Is the CCSD density matrix that of any state? H₃GeAlH₂ with Al–H1 at 3.2 Å, (6e, 7o)

The model geometry is Cs, with these bond lengths in Å: Al–Ge 2.48; Al–H1 1.59; Al–H2 1.59; Ge–H3, Ge–H4 1.54; Ge–H5 1.54. Angles: H5–Ge–Al 114°, H3–Ge–Al 111°, H1–Al–Ge 120°, H2–Al–Ge 121°. Dihedrals: H3–Ge–Al–H1 59°, H5–Ge–Al–H1 180°, H2–Al–Ge–H5 0°. From there Al–H1 is set to 3.2 Å, the pieces moving rigidly. H is the Coulomb Hamiltonian of 6 electrons in the 7 natural orbitals of a ¹A′ CASSCF/cc-pVDZ solution, with 22 inner orbitals (16 a′, 6 a″) kept full. This finite model is defined by its integrals in double precision, and its lower bounds say nothing about the continuum.

Orbitals (Cs labels; main atomic weights; outer means beyond the valence shells):
1 (a′): σ(Ge–H5); H5 1s 52%, Ge 4p 37%
2 (a′): σ(Al–H2); H2 1s 56%, Al 3p 25%
3 (a′): σ(Al–H1); H1 1s 54%, Al 3p 31%
4 (a′): σ*(Al–H1); H1 1s 45%, Al 3p 33%
5 (a′): σ*(Ge–H5); H5 1s 35%, Ge 4p 30%, Ge 4s 11%
6 (a′): σ*(Al–H2); H2 1s 31%, Al 3p 31%, Al 3s 12%
7 (a″): outer

The determinant Φ with occupations |2220000⟩ lies at −2319.9802 hartree. E is H's lowest singlet eigenvalue, in millihartree (mEh) from there, and −E will be called the correlation energy. Which positivity conditions do the CCSD moments break, and does that take the CCSD energy below E?

Energy bounds are rounded outwards (lower ones down, upper ones up), and the Hartree–Fock, MP2, CCSD and CCSD(T) energies towards E. The bounds' gaps, and the percentages that follow, come from the printed numbers.

⟨H⟩ is linear in the one- and two-electron density matrices (the moments), so its minimum under conditions that every state obeys is a lower bound, here certified in interval arithmetic. The minimizing moments are called the optimum. With annihilators a, occupations n = a†a and their total N, ⟨B†B⟩ ≥ 0 for any linear combination B of monomials aa (D), a†a† (Q) or a†a (G). For aaa (T1) or a†aa (T2), the three-electron terms cancel in ⟨B†B + BB†⟩ ≥ 0. The moments are spin-invariant, and obey the sum rules ⟨X(N − 6)⟩ = ⟨XS_z⟩ = 0 for X = 1 or a†a.

Full CI (280 ¹A′ functions) gives a state Ψ with the leading weights |2220000⟩ 0.791, |2202000⟩ 0.183, |0220200⟩ 0.0057, |2020020⟩ 0.0041, |2020002⟩ 0.0028, |0220110⟩ 0.0023. Ψ proves E ≤ −103.980 and is numerically exact, so a lower bound's gap to that is its own slack. MP2, CCSD (iterated from the CISD amplitudes) and CCSD(T) are floating-point values for the same H, on the restricted Hartree–Fock solution that Φ relaxes to. Its HOMO–LUMO gap is 0.31 hartree. In mEh from Φ, it lies at −1.456, MP2 at −56.072, CCSD at −103.415 and CCSD(T) at −103.853.

The CCSD moments are symmetrized matrix elements between its left (Λ) and right states. They obey the sum rules and give its energy, but since the two states differ, squares need not be positive. Like the optima, they are uncertified. In this selection, n with no arrow counts both spins, and S is an orbital's spin.
rounded mean of | Ψ | CCSD | DQG+T1+T2 | DQG
n₁ | 1.978 | 1.978 | 1.978 | 1.977
n₂ | 1.972 | 1.972 | 1.972 | 1.971
n₃ | 1.623 | 1.628 | 1.623 | 1.621
n₄ | 0.379 | 0.374 | 0.379 | 0.380
n₅ | 0.022 | 0.022 | 0.022 | 0.023
n₆ | 0.019 | 0.019 | 0.019 | 0.020
n₇ | 0.007 | 0.007 | 0.007 | 0.008
a†₄↑a†₄↓a₃↓a₃↑ | −0.390 | −0.388 | −0.390 | −0.390
a†₅↑a†₅↓a₁↓a₁↑ | −0.084 | −0.084 | −0.084 | −0.084
a†₆↑a†₆↓a₂↓a₂↑ | −0.071 | −0.072 | −0.071 | −0.072
S₅·S₆ | −0.004 | −0.004 | −0.004 | −0.004

An eigenvalue is the least value of a condition's mean square over B with coefficients of norm 1. For the CCSD moments:
condition | eigenvalue | its operator B
D | −0.00034 | 0.47 a₆↓a₄↑ − 0.47 a₆↑a₄↓ − 0.47 a₆↓a₆↑ − 0.36 a₇↓a₇↑ + 0.22 a₆↓a₅↑ + …
Q | −0.00019 | 0.48 a†₂↑a†₃↓ − 0.48 a†₂↓a†₃↑ − 0.43 a†₃↑a†₃↓ − 0.37 a†₂↑a†₂↓ + 0.26 a†₁↑a†₃↓ + …
G | −0.00032 | 0.37 a†₂↑a₆↑ + 0.37 a†₂↓a₆↓ − 0.33 a†₃↑a₆↑ − 0.33 a†₃↓a₆↓ + 0.27 a†₃↑a₄↑ + …
T1 | −0.00014 | 0.78 a₇↑a₂↓a₂↑ − 0.43 a₇↑a₃↓a₂↑ + 0.43 a₇↑a₃↑a₂↓ + …
T2 | −0.0015 | 0.47 a†₃↓a₄↓a₄↑ − 0.45 n₄↓a₃↑ − 0.45 n₄↑a₃↑ + 0.31 n₃↓a₃↑ − 0.18 n₆↑a₃↑ + …

CCSD violates D, for example on orbitals 2 [σ(Al–H2)], 4 [σ*(Al–H1)], 6 [σ*(Al–H2)] and 7 [outer]. Take B₁ = a₂↓a₂↑, B₂ = a₇↓a₇↑ and B₃ = a₆↓a₄↑.
rounded mean of | Ψ | CCSD
B₁†B₁ = n₂↑n₂↓ | 0.985271 | 0.985691
B₂†B₂ = n₇↑n₇↓ | 0.003583 | 0.003572
B₃†B₃ = n₄↑n₆↓ | 0.002487 | 0.000736
B₁†B₂ = a†₂↑a†₂↓a₇↓a₇↑ | −0.058738 | −0.058778
B₁†B₃ = a†₂↑a†₂↓a₆↓a₄↑ | −0.022103 | −0.021446
B₂†B₃ = a†₇↑a†₇↓a₆↓a₄↑ | 0.001351 | 0.001456
For B = B₁ + 20B₂ − 12B₃, the last column gives ⟨B†B⟩ = 0.985691 + 400×0.003572 + 144×0.000736 − 40×0.058778 + 24×0.021446 − 480×0.001456 = −0.014821, against 0.309071 in Ψ.

CCSD violates Q, for example on orbitals 2 [σ(Al–H2)], 3 [σ(Al–H1)], 4 [σ*(Al–H1)] and 6 [σ*(Al–H2)]. Take B₁ = a†₄↑a†₆↑ and B₂ = a†₂↑a†₃↑.
rounded mean of | Ψ | CCSD
B₁†B₁ = (1−n₄↑)(1−n₆↑) = 1 − n₄↑ − n₆↑ + n₄↑n₆↑ | 0.802699 | 0.803684
B₂†B₂ = (1−n₂↑)(1−n₃↑) = 1 − n₂↑ − n₃↑ + n₂↑n₃↑ | 0.002493 | 0.000010
B₁†B₂ = a₆↑a₄↑a†₂↑a†₃↑ = a†₂↑a†₃↑a₆↑a₄↑ | −0.004066 | −0.003827
In the last column the cross term's size exceeds the Cauchy–Schwarz limit √(0.803684×0.000010) = 0.002835. For B = B₁ + 147B₂, ⟨B†B⟩ = 0.803684 + 21609×0.000010 − 294×0.003827 = −0.105364, against 53.478532 in Ψ.

CCSD violates G, for example on orbitals 3 [σ(Al–H1)], 4 [σ*(Al–H1)] and 6 [σ*(Al–H2)]. Take B₁ = a†₄↑a₃↓, B₂ = a†₃↑a₄↓ and B₃ = a†₃↑a₆↓.
rounded mean of | Ψ | CCSD
B₁†B₁ = n₃↓(1−n₄↑) = n₃↓ − n₃↓n₄↑ | 0.810113 | 0.812712
B₂†B₂ = (1−n₃↑)n₄↓ = n₄↓ − n₃↑n₄↓ | 0.188061 | 0.185681
B₃†B₃ = (1−n₃↑)n₆↓ = n₆↓ − n₃↑n₆↓ | 0.001967 | 0.000245
B₁†B₂ = a†₃↓a₄↑a†₃↑a₄↓ = −a†₃↑a†₃↓a₄↓a₄↑ | 0.389613 | 0.387991
B₁†B₃ = a†₃↓a₄↑a†₃↑a₆↓ = −a†₃↑a†₃↓a₆↓a₄↑ | −0.007431 | −0.008749
B₂†B₃ = (1 − n₃↑)a†₄↓a₆↓ | −0.002899 | −0.003844
For B = B₁ − 2B₂ + 3B₃, the last column gives ⟨B†B⟩ = 0.812712 + 4×0.185681 + 9×0.000245 − 4×0.387991 − 6×0.008749 + 12×0.003844 = −0.000689, against 0.011810 in Ψ.

CCSD violates T1, for example on orbitals 3 [σ(Al–H1)], 4 [σ*(Al–H1)] and 6 [σ*(Al–H2)]. Take B₁ = a₆↑a₄↓a₄↑, B₂ = a₆↑a₃↓a₃↑ and B₃ = a₄↑a₃↓a₃↑ (braces are anticommutators).
rounded mean of | Ψ | CCSD
{B₁†, B₁} = n₄↑n₄↓n₆↑ + (1−n₄↑)(1−n₄↓)(1−n₆↑) = 1 − n₄↑ − n₄↓ − n₆↑ + n₄↑n₄↓ + n₄↑n₆↑ + n₄↓n₆↑ | 0.803895 | 0.803240
{B₂†, B₂} = n₃↑n₃↓n₆↑ + (1−n₃↑)(1−n₃↓)(1−n₆↑) | 0.193622 | 0.194538
{B₃†, B₃} = n₃↑n₃↓n₄↑ + (1−n₃↑)(1−n₃↓)(1−n₄↑) | 0.001308 | 0.001205
{B₁†, B₂} = [n₆↑ + (1−n₆↑)]a†₄↑a†₄↓a₃↓a₃↑ = a†₄↑a†₄↓a₃↓a₃↑ | −0.389613 | −0.387991
{B₁†, B₃} = [n₄↑ + (1−n₄↑)]a†₄↓a†₆↑a₃↓a₃↑ = a†₄↓a†₆↑a₃↓a₃↑ | −0.007431 | −0.008749
{B₂†, B₃} = [n₃↑n₃↓ − (1−n₃↑)(1−n₃↓)]a†₆↑a₄↑ = −(1 − n₃↑ − n₃↓)a†₆↑a₄↑ | 0.005884 | 0.007068
For B = 5B₁ + 11B₂ − 27B₃, the last column gives ⟨B†B + BB†⟩ = 25×0.803240 + 121×0.194538 + 729×0.001205 − 110×0.387991 + 270×0.008749 − 594×0.007068 = −0.016629, against 0.133013 in Ψ.

The lower bounds L are:
conditions | L | gap over −E | seconds
DQ | −123.386 | 19% | 0.3
DQG | −104.643 | 0.64% | 0.5
DQG+T1 | −104.106 | 0.12% | 0.9
DQG+T1+T2 | −103.986 | 0.0058% | 5.2
Each comes with an identity ⟨H⟩ − L = a sum of squares, which holds for any moments that obey the sum rules. Split by condition, the certificates found give, in mEh:
certificate | moments | D | Q | G | T1 | T2 | rounding | ⟨H⟩ − L
DQ | Ψ | 10.808 | 8.596 | – | – | – | 0.002 | 19.406
DQ | CCSD | 10.871 | 9.100 | – | – | – | 0.000 | 19.971
DQG | Ψ | 0.100 | 0.126 | 0.435 | – | – | 0.002 | 0.663
DQG | CCSD | 0.180 | 0.238 | 0.809 | – | – | 0.001 | 1.228
DQG+T1 | Ψ | 0.016 | 0.000 | 0.050 | 0.058 | – | 0.002 | 0.126
DQG+T1 | CCSD | 0.112 | 0.004 | 0.412 | 0.162 | – | 0.001 | 0.691
DQG+T1+T2 | Ψ | 0.000 | 0.000 | 0.000 | 0.000 | 0.004 | 0.002 | 0.006
DQG+T1+T2 | CCSD | 0.016 | 0.007 | 0.010 | 0.025 | 0.512 | 0.001 | 0.571

CCSD is at least 0.565 mEh above E (about 0.54% of −E), although no state has its moments. CCSD(T) is at least 0.127 mEh above E (about 0.12% of −E). MP2 is at least 47.908 mEh above E (about 46% of −E).